The spectral gap from a supersymmetric partner

(a) On the line let W = (1/2) tanh³x − (1/2) tanh²x + 3 tanh x and H₋ = −d²/dx² + W² − W′. Bound the gap Δ above its ground state.
(b) As in (a), with W = (1/2) tanh³x − tanh²x + 3 tanh x.

Bounds are rounded outwards (lower ones down, upper ones up). Percentages come from the rounded numbers as printed.

(a) With Q = d/dx + W, H₋ = Q†Q annihilates the normalizable exp(−∫W). QQ† has the same spectrum without that zero, so Δ is the lowest level of H = QQ† = −d²/dx² + V, with V = W² + W′. Put t = tanh x ∈ (−1, 1), so that t′ = 1 − t² and V = t⁶/4 − t⁵/2 + 7t⁴/4 − 2t³ + 15t²/2 − t + 3, which tends to 16 on the left and 9 on the right.

The Bakry–Émery bound Δ ≥ inf 2W′ says nothing, as 2W′ = −3t⁴ + 2t³ − 3t² − 2t + 6 gets down to 0.

For real w(x), integrating ‖ψ′ + wψ‖² by parts gives H = A†A + U, with A = d/dx + w and U = V + w′ − w². As A†A ≥ 0, Δ ≥ inf U, and a number lies under U if the difference can be written with no negative term.

With w = at, U = t⁶/4 − t⁵/2 + 7t⁴/4 − 2t³ + (−a² − a + 15/2)t² − t + a + 3, and inf U is largest near a = 1.93. For w = 2t,
  w′ = 2 − 2t² and w² = 4t²
  U = t⁶/4 − t⁵/2 + 7t⁴/4 − 2t³ + 3t²/2 − t + 5
  U − 47/10 = (1/4)t⁴(t − 1)² + (3/2)t²(t − 2/3)² + (5/6)(t − 3/5)² ≥ 0
so Δ ≥ 47/10 = 4.7.

With w = bt + a, U = t⁶/4 − t⁵/2 + 7t⁴/4 − 2t³ + (−b² − b + 15/2)t² − (2ab + 1)t − a² + b + 3, and inf U is largest near a = −0.275 and b = 2.22. For w = 35t/16 − 1/4,
  w′ = 35/16 − 35t²/16 and w² = 1225t²/256 − 35t/32 + 1/16
  U = t⁶/4 − t⁵/2 + 7t⁴/4 − 2t³ + 135t²/256 + 3t/32 + 41/8
  U − 128/25 = (1/4)t⁴(t − 1)² + (3/2)(t² − 2t/3 − 1/20)² + (1/128)(t − 2/5)² + 11t²/3840 ≥ 0
so Δ ≥ 128/25 = 5.12.

With w = kt² + bt + a, U = t⁶/4 − t⁵/2 + (7/4 − k²)t⁴ − (2bk + 2k + 2)t³ + (−2ak − b² − b + 15/2)t² + (−2ab + 2k − 1)t − a² + b + 3, and inf U is largest near a = −0.327, b = 2.34 and k = −0.213. For w = −t²/4 + 7t/3 − 1/3,
  w′ = t³/2 − 7t²/3 − t/2 + 7/3 and w² = t⁴/16 − 7t³/6 + 101t²/18 − 14t/9 + 1/9
  U = t⁶/4 − t⁵/2 + 27t⁴/16 − t³/3 − 4t²/9 + t/18 + 47/9
  U − 259/50 = (1/4)t⁴(t − 1)² + (23/16)(t² − 8t/69 − 1/6)² + 17t²/1104 + 11/4800 ≥ 0
so Δ ≥ 259/50 = 5.18.

No orthogonality is needed for an upper bound on the partner. Take ψ = (1 − t/8)φ with φ = e^(x/2) (sech x)^(5/2), so that ψ′/φ = 7t²/16 − 41t/16 + 3/8. Averaging over the normalized φ², (n + 5)⟨tⁿ⁺¹⟩ = n⟨tⁿ⁻¹⟩ + ⟨tⁿ⟩, so ⟨t⟩ = 1/5, ⟨t²⟩ = 1/5, ⟨t³⟩ = 3/35, ⟨t⁴⟩ = 3/35, ⟨t⁵⟩ = 1/21, ⟨t⁶⟩ = 1/21, ⟨t⁷⟩ = 1/33 and ⟨t⁸⟩ = 1/33. Then
  norm = ⟨t²/64 − t/4 + 1⟩ = 1/320 − 1/20 + 1 = 61/64
  kinetic = ⟨49t⁴/256 − 287t³/128 + 1765t²/256 − 123t/64 + 9/64⟩ = 21/1280 − 123/640 + 353/256 − 123/320 + 9/64 = 307/320
  potential = ⟨t⁸/256 − 9t⁷/128 + 103t⁶/256 − 31t⁵/32 + 303t⁴/128 − 249t³/64 + 499t²/64 − 7t/4 + 3⟩ = 1/8448 − 3/1408 + 103/5376 − 31/672 + 909/4480 − 747/2240 + 499/320 − 7/20 + 3 = 21383/5280
and Δ ≤ (307/320 + 21383/5280)/(61/64) = 52897/10065 < 5.2556.

So 5.1800 ≤ Δ ≤ 5.2556, a gap of 1.4% of Δ itself. Numerically (uncertified) Δ ≈ 5.25311. On the same scale the lower bounds 4.7000, 5.1200 and 5.1800 miss it by 11%, 2.5% and 1.4%, and the upper by 0.047%.

(b) Put t = tanh x ∈ (−1, 1), so that t′ = 1 − t² and V = t⁶/4 − t⁵ + 5t⁴/2 − 4t³ + 15t²/2 − 2t + 3, which tends to 81/4 on the left and 25/4 on the right.

The Bakry–Émery bound Δ ≥ inf 2W′ says nothing, as 2W′ = −3t⁴ + 4t³ − 3t² − 4t + 6 gets down to 0.

With w = at, U = t⁶/4 − t⁵ + 5t⁴/2 − 4t³ + (−a² − a + 15/2)t² − 2t + a + 3, and inf U is largest near a = 1.44. For w = 3t/2,
  w′ = 3/2 − 3t²/2 and w² = 9t²/4
  U = t⁶/4 − t⁵ + 5t⁴/2 − 4t³ + 15t²/4 − 2t + 9/2
  U − 4 = (1 − t)²[(1/4)t²(t − 1)² + (t − 1/2)² + 1/4] ≥ 0
so Δ ≥ 4.

With w = bt + a, U = t⁶/4 − t⁵ + 5t⁴/2 − 4t³ + (−b² − b + 15/2)t² − (2ab + 2)t − a² + b + 3, and inf U is largest near a = −0.530 and b = 1.83. For w = 15t/8 − 9/16,
  w′ = 15/8 − 15t²/8 and w² = 225t²/64 − 135t/64 + 81/256
  U = t⁶/4 − t⁵ + 5t⁴/2 − 4t³ + 135t²/64 + 7t/64 + 1167/256
  U − 181/40 = (1 − t)[(81/512)(t + 4/9)² + t²(1 − t)[(1/4)(t − 1)² + 1] + 431t²/512] + 3/1280 ≥ 0
so Δ ≥ 181/40 = 4.525.

Take ψ = φ = e^(5x/6) (sech x)^(13/6), so that ψ′/φ = 5/6 − 13t/6. Averaging over the normalized φ², (n + 13/3)⟨tⁿ⁺¹⟩ = n⟨tⁿ⁻¹⟩ + (5/3)⟨tⁿ⟩, so ⟨t⟩ = 5/13, ⟨t²⟩ = 4/13, ⟨t³⟩ = 50/247, ⟨t⁴⟩ = 467/2717, ⟨t⁵⟩ = 1787/13585 and ⟨t⁶⟩ = 314/2717. Then
  kinetic = ⟨169t²/36 − 65t/18 + 25/36⟩ = 13/9 − 25/18 + 25/36 = 3/4
  potential = ⟨t⁶/4 − t⁵ + 5t⁴/2 − 4t³ + 15t²/2 − 2t + 3⟩ = 157/5434 − 1787/13585 + 2335/5434 − 200/247 + 30/13 − 10/13 + 3 = 55098/13585
and Δ ≤ 3/4 + 55098/13585 < 4.806.

So 4.525 ≤ Δ ≤ 4.806, a gap of 5.9% of Δ itself. Numerically (uncertified) Δ ≈ 4.7954. On the same scale the lower bounds 4.000 and 4.525 miss it by 17% and 5.6%, and the upper by 0.22%.